Which excitation classes a density-matrix bound needs: benzocyclobutadiene (C₈H₆), (8e, 8o)

The model geometry is planar C2v, with these bond lengths in Å: C1–C2 1.34; C1–C8, C2–C3 1.51; C3–C4, C7–C8 1.35; C3–C8 1.42; C4–C5, C6–C7 1.42; C5–C6 1.37; C1–H1, C2–H2 1.07; C4–H3, C7–H6 1.08; C5–H4, C6–H5 1.08. Angles: C4–C3–C2 149°, H2–C2–C3 133°, H3–C4–C3 124°, H4–C5–C4 118°. H is the Coulomb Hamiltonian of 8 electrons in the 8 natural orbitals of a ¹A₁ CASSCF/6-31G solution, with 23 inner orbitals (13 a₁, 10 b₂) kept full. This finite model is defined by its integrals in double precision, and its lower bounds say nothing about the continuum.

Orbitals (C2v labels; main atomic weights):
1 (b₁): π(C–C); C3/C8 2p 37%, C4/C7 2p 30%, C5/C6 2p 26%
2 (b₁): π(C–C); C1/C2 2p 44%, C5/C6 2p 39%
3 (a₂): π(C–C); C4/C7 2p 63%, C3/C8 2p 25%
4 (b₁): mixed π; C1/C2 2p 46%, C5/C6 2p 25%
5 (a₂): mixed π; C1/C2 2p 48%, C3/C8 2p 24%
6 (b₁): π*(C–C); C4/C7 2p 61%, C3/C8 2p 27%
7 (a₂): π*(C–C); C1/C2 2p 43%, C5/C6 2p 42%
8 (a₂): π*(C–C); C3/C8 2p 39%, C4/C7 2p 30%, C5/C6 2p 24%

The determinant Φ with occupations |22220000⟩ lies at −306.2142 hartree. E is H's lowest singlet eigenvalue, in millihartree (mEh) from there, and −E will be called the correlation energy. If operators are sorted by whether each index is filled or empty in Φ, which classes tighten the lower bound?

Energy bounds are rounded outwards (lower ones down, upper ones up). The gaps and percentages that follow come from the printed numbers.

⟨H⟩ is linear in the one- and two-electron density matrices (the moments), so its minimum under conditions that every state obeys is a lower bound, here certified in interval arithmetic. The minimizing moments are called the optimum. With annihilators a, occupations n = a†a and their total N, ⟨B†B⟩ ≥ 0 for any linear combination B of monomials aa (D), a†a† (Q) or a†a (G). For aaa (T1) or a†aa (T2), the three-electron terms cancel in ⟨B†B + BB†⟩ ≥ 0. The moments are spin-invariant, and obey the sum rules ⟨X(N − 8)⟩ = ⟨XS_z⟩ = 0 for X = 1 or a†a.

Full CI (900 ¹A₁ functions) gives a state Ψ with the leading weights |22220000⟩ 0.821, |21211010⟩ 0.032, |22202000⟩ 0.024, |22111100⟩ 0.022, |22020200⟩ 0.014, |12120101⟩ 0.0094 and occupations 1.956, 1.915, 1.904, 1.845, 0.155, 0.099, 0.086, 0.041. Ψ proves E ≤ −115.492 and is numerically exact, so a lower bound's gap to that is its own slack. DQG gives E ≥ −132.95 in 0.4 s, a gap of 17.458 mEh, or 15% of the correlation energy.

Write o for an annihilator on the filled orbitals 1, 2, 3 and 4, and v for one on the empty 5, 6, 7 and 8. The column Φ has ⟨B†B⟩, or ⟨B†B + BB†⟩, in Φ for a monomial B on distinct spin orbitals. Moments are uncertified. Barring one class of monomials from the B of DQG gives:
class | monomials | Φ | E ≥ without it | factor on the gap
oo (D) | C(8,2) = 28 | 1 | −136.9 | ×1.23
ov (D) | 8×8 = 64 | 0 | −136.2 | ×1.19
vv (D) | C(8,2) = 28 | 0 | −137.0 | ×1.23
o†o† (Q) | C(8,2) = 28 | 0 | −136.3 | ×1.19
o†v† (Q) | 8×8 = 64 | 0 | −135.9 | ×1.17
v†v† (Q) | C(8,2) = 28 | 1 | −136.2 | ×1.19
o†o (G) | 8×8 = 64 | 0 | −385 | ×15.4
o†v (G) | 8×8 = 64 | 0 | −317 | ×11.5
v†o (G) | 8×8 = 64 | 1 | −273.4 | ×9.05
v†v (G) | 8×8 = 64 | 0 | −409 | ×16.8

Without v†v, the optimum violates G, for example on orbitals 4 [mixed π] and 6, 7, 8 [π*(C–C)]. Take B₁ = a†₄↑a₇↑ and B₂ = a†₆↓a₈↓.
rounded mean of | Ψ | optimum
B₁†B₁ = (1−n₄↑)n₇↑ = n₇↑ − n₄↑n₇↑ | 0.023 | 0.180
B₂†B₂ = (1−n₆↓)n₈↓ = n₈↓ − n₆↓n₈↓ | 0.019 | 0.123
B₁†B₂ = a†₇↑a₄↑a†₆↓a₈↓ = −a†₆↓a†₇↑a₈↓a₄↑ | 0.000 | −0.253
In the last column the cross term's size exceeds the Cauchy–Schwarz limit √(0.180×0.123) = 0.149. For B = B₁ + B₂, ⟨B†B⟩ = 0.180 + 0.123 − 2×0.253 = −0.203, against 0.042 in Ψ.

Now add one three-index class to DQG. An eigenvalue is the least value of a condition's mean square over B with coefficients of norm 1, here at the DQG optimum (– if above −10⁻⁵).
class | monomials | Φ | eigenvalue | E ≥ | gap closed
ooo (T1) | C(8,3) = 56 | 1 | – | −132.95 | 0%
oov (T1) | C(8,2)×8 = 224 | 0 | −0.012 | −129.08 | 22%
ovv (T1) | 8×C(8,2) = 224 | 0 | −0.013 | −128.93 | 23%
vvv (T1) | C(8,3) = 56 | 1 | – | −132.95 | 0%
o†oo (T2) | 8×C(8,2) = 224 | 0 | −0.0076 | −132.72 | 1.3%
o†ov (T2) | 8×8×8 = 512 | 0 | −0.013 | −129.20 | 21%
o†vv (T2) | 8×C(8,2) = 224 | 1 | – | −132.95 | 0%
v†oo (T2) | 8×C(8,2) = 224 | 1 | – | −132.95 | 0%
v†ov (T2) | 8×8×8 = 512 | 0 | −0.014 | −129.12 | 22%
v†vv (T2) | 8×C(8,2) = 224 | 0 | −0.0084 | −132.74 | 1.2%

Within ovv, the DQG optimum violates T1, for example on orbitals 2, 3 [π(C–C)], 5 [mixed π] and 6, 7 [π*(C–C)]. Take B₁ = a₆↑a₅↑a₃↑ and B₂ = a₇↑a₅↑a₂↑ (braces are anticommutators).
rounded mean of | Ψ | DQG
{B₁†, B₁} = n₃↑n₅↑n₆↑ + (1−n₃↑)(1−n₅↑)(1−n₆↑) = 1 − n₃↑ − n₅↑ − n₆↑ + n₃↑n₅↑ + n₃↑n₆↑ + n₅↑n₆↑ | 0.009 | 0.004
{B₂†, B₂} = n₂↑n₅↑n₇↑ + (1−n₂↑)(1−n₅↑)(1−n₇↑) | 0.006 | −0.001
{B₁†, B₂} = [n₅↑ + (1−n₅↑)]a†₃↑a†₆↑a₇↑a₂↑ = a†₃↑a†₆↑a₇↑a₂↑ | −0.002 | −0.007
The last column's −0.001 for B₂ is already impossible, and the cross term makes it worse. For B = B₁ + B₂, ⟨B†B + BB†⟩ = 0.004 − 0.001 − 2×0.007 = −0.011, against 0.011 in Ψ. Alone, this 2×2 block gives E ≥ −132.83, closing 0.7% of the gap.

Two classes in the same B also bring their cross terms. The best six of the 21 pairs within T1 or T2:
pair | their separate shares | E ≥ | gap closed
oov with ovv | 22% and 23% | −124.93 | 46%
o†ov with v†ov | 21% and 22% | −125.34 | 44%
o†ov with v†vv | 21% and 1.2% | −126.19 | 39%
o†oo with v†ov | 1.3% and 22% | −126.28 | 38%
ooo with ovv | 0% and 23% | −126.84 | 35%
oov with vvv | 22% and 0% | −126.96 | 34%

Across oov and ovv, the DQG optimum violates T1, for example on orbitals 1, 3 [π(C–C)], 4 [mixed π] and 6, 7, 8 [π*(C–C)]. Take B₁ = a₈↑a₇↑a₃↑, B₂ = a₆↑a₄↑a₃↑ and B₃ = a₈↑a₄↑a₁↑.
rounded mean of | Ψ | DQG
{B₁†, B₁} = n₃↑n₇↑n₈↑ + (1−n₃↑)(1−n₇↑)(1−n₈↑) = 1 − n₃↑ − n₇↑ − n₈↑ + n₃↑n₇↑ + n₃↑n₈↑ + n₇↑n₈↑ | 0.03510 | 0.03685
{B₂†, B₂} = n₃↑n₄↑n₆↑ + (1−n₃↑)(1−n₄↑)(1−n₆↑) | 0.00990 | 0.00724
{B₃†, B₃} = n₁↑n₄↑n₈↑ + (1−n₁↑)(1−n₄↑)(1−n₈↑) | 0.00890 | 0.00566
{B₁†, B₂} = [n₃↑ + (1−n₃↑)]a†₇↑a†₈↑a₆↑a₄↑ = a†₇↑a†₈↑a₆↑a₄↑ | −0.00031 | −0.00200
{B₁†, B₃} = [n₈↑ + (1−n₈↑)]a†₃↑a†₇↑a₄↑a₁↑ = a†₃↑a†₇↑a₄↑a₁↑ | −0.00048 | −0.00270
{B₂†, B₃} = [n₄↑ + (1−n₄↑)]a†₃↑a†₆↑a₈↑a₁↑ = a†₃↑a†₆↑a₈↑a₁↑ | −0.00586 | −0.00616
For B = B₁ + 6B₂ + 7B₃, the last column gives ⟨B†B + BB†⟩ = 0.03685 + 36×0.00724 + 49×0.00566 − 12×0.00200 − 14×0.00270 − 84×0.00616 = −0.00441, against 0.32492 in Ψ. Alone, this 3×3 block gains next to nothing.

Across o†ov and v†ov, the DQG optimum violates T2, for example on orbitals 1, 2 [π(C–C)], 4 [mixed π] and 6 [π*(C–C)]. Take B₁ = a†₄↓a₆↑a₁↑, B₂ = a†₆↓a₆↑a₄↑ and B₃ = a†₂↓a₆↑a₁↑.
rounded mean of | Ψ | DQG
{B₁†, B₁} = n₁↑(1−n₄↓)n₆↑ + (1−n₁↑)n₄↓(1−n₆↑) = n₄↓ − n₁↑n₄↓ + n₁↑n₆↑ − n₄↓n₆↑ | 0.01473 | 0.01664
{B₂†, B₂} = n₄↑n₆↑(1−n₆↓) + (1−n₄↑)(1−n₆↑)n₆↓ | 0.01573 | 0.00762
{B₃†, B₃} = n₁↑(1−n₂↓)n₆↑ + (1−n₁↑)n₂↓(1−n₆↑) | 0.01201 | 0.00381
{B₁†, B₂} = −[n₆↑ + (1−n₆↑)]a†₁↑a†₆↓a₄↓a₄↑ = −a†₁↑a†₆↓a₄↓a₄↑ | 0.00009 | −0.00001
{B₁†, B₃} = −[n₁↑n₆↑ − (1−n₁↑)(1−n₆↑)]a†₂↓a₄↓ = (1 − n₁↑ − n₆↑)a†₂↓a₄↓ | 0.00205 | 0.00793
{B₂†, B₃} = [n₆↑ + (1−n₆↑)]a†₂↓a†₄↑a₆↓a₁↑ = a†₂↓a†₄↑a₆↓a₁↑ | −0.00029 | −0.00206
For B = 2B₁ − B₂ − 4B₃, the last column gives ⟨B†B + BB†⟩ = 4×0.01664 + 0.00762 + 16×0.00381 + 4×0.00001 − 16×0.00793 − 8×0.00206 = −0.00818, against 0.23133 in Ψ. Alone, this 3×3 block gains next to nothing.

From the best pair, classes are added according to the eigenvalue that they expose at the last optimum.
added | eigenvalue | spin-adapted operators | E ≥ | gap over −E | DQG gap closed | seconds
oov, ovv | −0.015 | 176 | −124.93 | 8.2% | 46% | 0.6
ooo | −0.0057 | 200 | −122.53 | 6.1% | 60% | 0.7
vvv | −0.0026 | 224 | −121.28 | 5.0% | 67% | 0.7
o†ov, v†oo | −0.0021 | 504 | −120.97 | 4.7% | 69% | 1.1
v†vv | −0.0028 | 592 | −119.64 | 3.6% | 76% | 1.5
v†ov | −0.00092 | 784 | −118.41 | 2.5% | 83% | 2.6
o†oo | −0.00099 | 872 | −117.458 | 1.7% | 89% | 3.7
o†vv | −0.00050 | 960 | −116.302 | 0.70% | 95% | 5.4

With 18% of the operators, oov and ovv bring 48% of what all of T1 and T2 bring.